Weighted clusters for the spin-1/2 Heisenberg model on the stacked Cairo pentagonal lattice, J = (1, 1, 1, 1)

Spins 1/2 sit on the infinite stacked Cairo pentagonal lattice (identical layers directly above each other). Its 3D cell has six sites (A1, A2, B1 to B4), and B2(0,−1,0) is B2 shifted by (0,−1,0) cells. Each cell's 16 bonds form four symmetry classes:
class 1, J₁ = 1: A1–B1, A1–B2(0,−1,0), A1–B3, A1–B4, A2–B1(1,0,0), A2–B2, A2–B3, A2–B4(1,1,0) (in a layer, making sheets)
class 2, J₂ = 1: B1–B2, B3–B4(1,0,0) (in a layer, making dimers)
class 3, J₃ = 1: A1–A1(0,0,1), A2–A2(0,0,1) (between layers, making chains)
class 4, J₄ = 1: B1–B1(0,0,1), B2–B2(0,0,1), B3–B3(0,0,1), B4–B4(0,0,1) (between layers, making chains)
H = Σ J Sᵢ·Sⱼ counts each bond once, with ħ = 1. Bound the ground-state energy per site, e.

Bounds are rounded outwards (lower ones down, upper ones up). Unless stated otherwise, gaps and percentages come from the printed numbers.

Let c₁, c₂, c₃, c₄ be the means of ⟨S·S⟩ over each class. Then e = (4/3)c₁ + (1/3)c₂ + (1/3)c₃ + (2/3)c₄. Adding angular momenta shows 2c₁ + c₂ + 2c₄ ≥ −7/4 on a five-arm star (B1, A1, B2, A2(−1,0,0), B1(0,0,1), B1(0,0,−1)) and 4c₁ + 2c₃ ≥ −2 on a six-arm star (A1, B1, B3, B4, A1(0,0,1), A1(0,0,−1), B2(0,−1,0)). Multiplying by 1/3 and 1/6 and summing gives e ≥ −0.9167.

Any state bounds e from above. These repeat a unit along the given cell vectors, perhaps with commuting or disjoint gates on top, so that interval arithmetic can evaluate them on the infinite lattice.
optimized unit | repeated by | e ≤
twelve unentangled spins | (1,0,1) (0,1,1) (0,0,2) | −0.5690
twelve spins with 32 commuting gates exp(−iθSᶻSᶻ), one a bond, in local axes | (1,0,1) (0,1,1) (0,0,2) | −0.7049
one 14-site and one 10-site cluster | (1,1,0) (1,−1,0) (0,0,2) | −0.6595
one 14-site and one 10-site cluster joined by six 4-site gates | (1,1,0) (1,−1,0) (0,0,2) | −0.6991

For Anderson's cluster bound, spread one cell's total couplings, 8 for c₁, 2 for c₂, 2 for c₃ and 4 for c₄, over the matching terms in a cluster, to make an operator W. Averaged over its symmetry copies, ⟨W⟩ = 6e in the ground state, so e ≥ λ/6 for its lowest eigenvalue λ. The weights can be tuned, and other terms added with weights that cancel over equivalent places, since neither changes that average. These are five of 38 clusters tried with tuned weights, each the best trade-off of bound and simplicity in its size range, except III, picked as a weaker contrast:
I, B1 with its five neighbours and two further sites: B1, B2, A2(−1,0,0), B1(0,0,1), B1(0,0,−1), A1, A2(−1,0,1), A2(−1,0,−1)
II, a class-1 bond with seven of its nine neighbours and one further site: A1, B1, B2, B4, A1(0,0,1), A1(0,0,−1), A2(−1,0,0), B1(0,0,1), B1(0,0,−1), B3(−1,0,0)
III, a square with eight of its twelve neighbours: B1, B2, B2(0,0,1), B1(0,0,1), A1, A2, A1(0,1,0), A1(0,0,1), A2(−1,0,0), A2(0,0,1), A1(0,1,1), A2(−1,0,1)
IV, a class-1 bond with its nine neighbours and two further sites: A1, B1, B2, B3, B4, A1(0,0,1), A1(0,0,−1), B1(0,0,1), B1(0,0,−1), A2(−1,0,0), B2(0,−1,0), B3(−1,0,0), A2
V, B1 with its five neighbours and ten further sites: B1, B2, B1(0,0,1), B1(0,0,−1), A1, A2(−1,0,0), B2(0,0,1), B2(0,0,−1), B3, B4(0,1,0), A2, A1(0,1,0), A1(0,0,1), A1(0,0,−1), A2(−1,0,1), A2(−1,0,−1)

The table has certified lower bounds on e, with the number of free weights in brackets. The gap is from a row's best bound to the best trial state's energy, relative to that energy's magnitude, 0.7049.
cluster | sites | bonds by class | equal weights | tuned weights | added pair terms | added four-site terms | gap | seconds
I | 8 | 4+1+2+2 | −1.0578 | −0.9690 (2) | −0.9649 (5) | −0.9648 (15) | 37% | 0.2
II | 10 | 6+2+2+2 | −1.0235 | −0.9056 (5) | −0.8558 (15) | −0.8490 (84) | 20% | 1
III | 12 | 8+2+4+2 | −1.0323 | none free | −0.9953 (2) | −0.9732 (5) | 38% | 0.6
IV | 13 | 10+2+2+2 | −0.9723 | −0.8684 (9) | −0.8203 (35) | not run | 16% | 3
V | 16 | 12+3+4+4 | −0.9383 | −0.8598 (6) | −0.8295 (22) | not run | 18% | 21
On IV, tuned weights close 39% of the gap from −0.9723 and added pair terms 18%. The 10 sites of II beat the 12 of III by 0.1242.

Number the sites of V from 1 to 16. Each row's terms share its weight evenly.
for | terms | equal weight | mean in a ground state of that W | tuned weight
c₁ | 1–5, 1–6 | 4/3 | −0.294 | 3.1
c₁ | 2–11, 2–12 | 4/3 | −0.094 | 2.13
c₁ | 3–13, 3–15, 4–14, 4–16 | 8/3 | −0.361 | 0.53
c₁ | 5–9, 6–10 | 4/3 | −0.165 | 1.49
c₁ | 9–11, 10–12 | 4/3 | −0.698 | 0.75
c₂ | 1–2 | 2/3 | −0.206 | 1.78
c₂ | 3–7, 4–8 | 4/3 | −0.303 | 0.22
c₃ | 5–13, 5–14, 6–15, 6–16 | 2 | −0.413 | 2
c₄ | 1–3, 1–4 | 2 | −0.360 | 2.13
c₄ | 2–7, 2–8 | 2 | −0.455 | 1.87
Equal weights let c₁ be −0.698 on 9–11 but −0.094 on the equivalent 2–11. Tuning gives these two terms the weights 0.38 and 1.1, and both means become −0.319 in a mixture of the tuned W's lowest states. For total Sᶻ = 0, 1, 2, 3, 4, W's lowest levels are −5.1586, −5.1586, −5.1586, −5.0849, −4.6313, and no other sector goes below the least of them. With these rounded weights, interval Cholesky factorization proves W ≥ −5.1587, so e ≥ −0.8598.

That optimum still tells apart operators that the lattice makes equivalent. Added terms equalize the sets (a), (b) and (c) in turn, each the best of up to four tried, using eight of the 16 further free weights.
set | added terms | mean just before its turn | weight
(a) | S·S on 5–6 | 0.175 | 0.62
(a) | S·S on 5–11, 6–12 | 0.031 | −1.3
(a) | S·S on 11–12 | 0.219 | 0.17
(a) | S·S on 13–15, 14–16 | 0.220 | 0.51
(b) | S·S on 1–13, 1–14, 1–15, 1–16 | 0.176 | −1.6
(b) | S·S on 3–5, 3–6, 4–5, 4–6 | 0.191 | 0.22
(b) | S·S on 7–11, 7–12, 8–11, 8–12 | 0.188 | 0.69
(b) | S·S on 9–13, 9–14, 10–15, 10–16 | 0.222 | 0.69
(c) | S·S on 1–11, 1–12 | 0.038 | −0.71
(c) | S·S on 2–5, 2–6 | 0.055 | 0.24
(c) | S·S on 7–13, 7–15, 8–14, 8–16 | 0.098 | 0.47
The ten earlier weights are now 4.21, 1.85, 0.77, 1.15, 0.02, 1.66, 0.34, 2, 2.5, 1.5. With this rounding, W ≥ −4.9971, so e ≥ −0.8329, a gain of 0.0269. With unrounded weights, the three steps bring 76%, 11% and 13% of the gain. The table's −0.8295 comes from a separate certificate, with all 22 free weights tuned to seven decimals.

The best lower bound is the table's entry for IV with added pair terms, whose certificate isn't printed. So −0.8203 ≤ e ≤ −0.7049, which is 0.1359 to 0.2513 below the unentangled state's −0.5690. Diagonalizing 18 sites with periods (1,0,1) (0,1,1) (0,0,3) gives an uncertified −0.6497, which the upper bound rules out for the infinite lattice.
uncertified mean | optimum of cluster IV | best trial state | difference × coefficient in e
c₁ | −0.2544 | −0.2139 | 0.0540
c₂ | −0.3388 | −0.3170 | 0.0073
c₃ | −0.3574 | −0.3082 | 0.0164
c₄ | −0.3735 | −0.3170 | 0.0377
The last column adds up to 0.1154, which is cluster IV's gap.

Retuning cluster IV, without added terms, at other values of J₄ gives these bounds, beside its uncertified means:
J₄ | e ≥ | c₁ | c₂ | c₃ | c₄
0.25 | −0.6953 | −0.30 | −0.44 | −0.33 | −0.26
0.5 | −0.7459 | −0.30 | −0.38 | −0.34 | −0.33
0.75 | −0.8048 | −0.29 | −0.33 | −0.35 | −0.37
1.25 | −0.9350 | −0.29 | −0.28 | −0.36 | −0.41
1.5 | −1.0038 | −0.28 | −0.26 | −0.37 | −0.42
2 | −1.1459 | −0.27 | −0.24 | −0.39 | −0.43
Used as a trial state at another J₄, the original ground state has energy e + ((2/3)c₄)(J₄ − 1), which can't be below that row's bound. Since e ≤ −0.7049, J₄ = 2 gives c₄ ≥ (−1.1459 + 0.7049)/(2/3) ≥ −0.662 and J₄ = 0.25 gives c₄ ≤ (−0.6953 + 0.7049)/(−0.5) ≤ −0.019.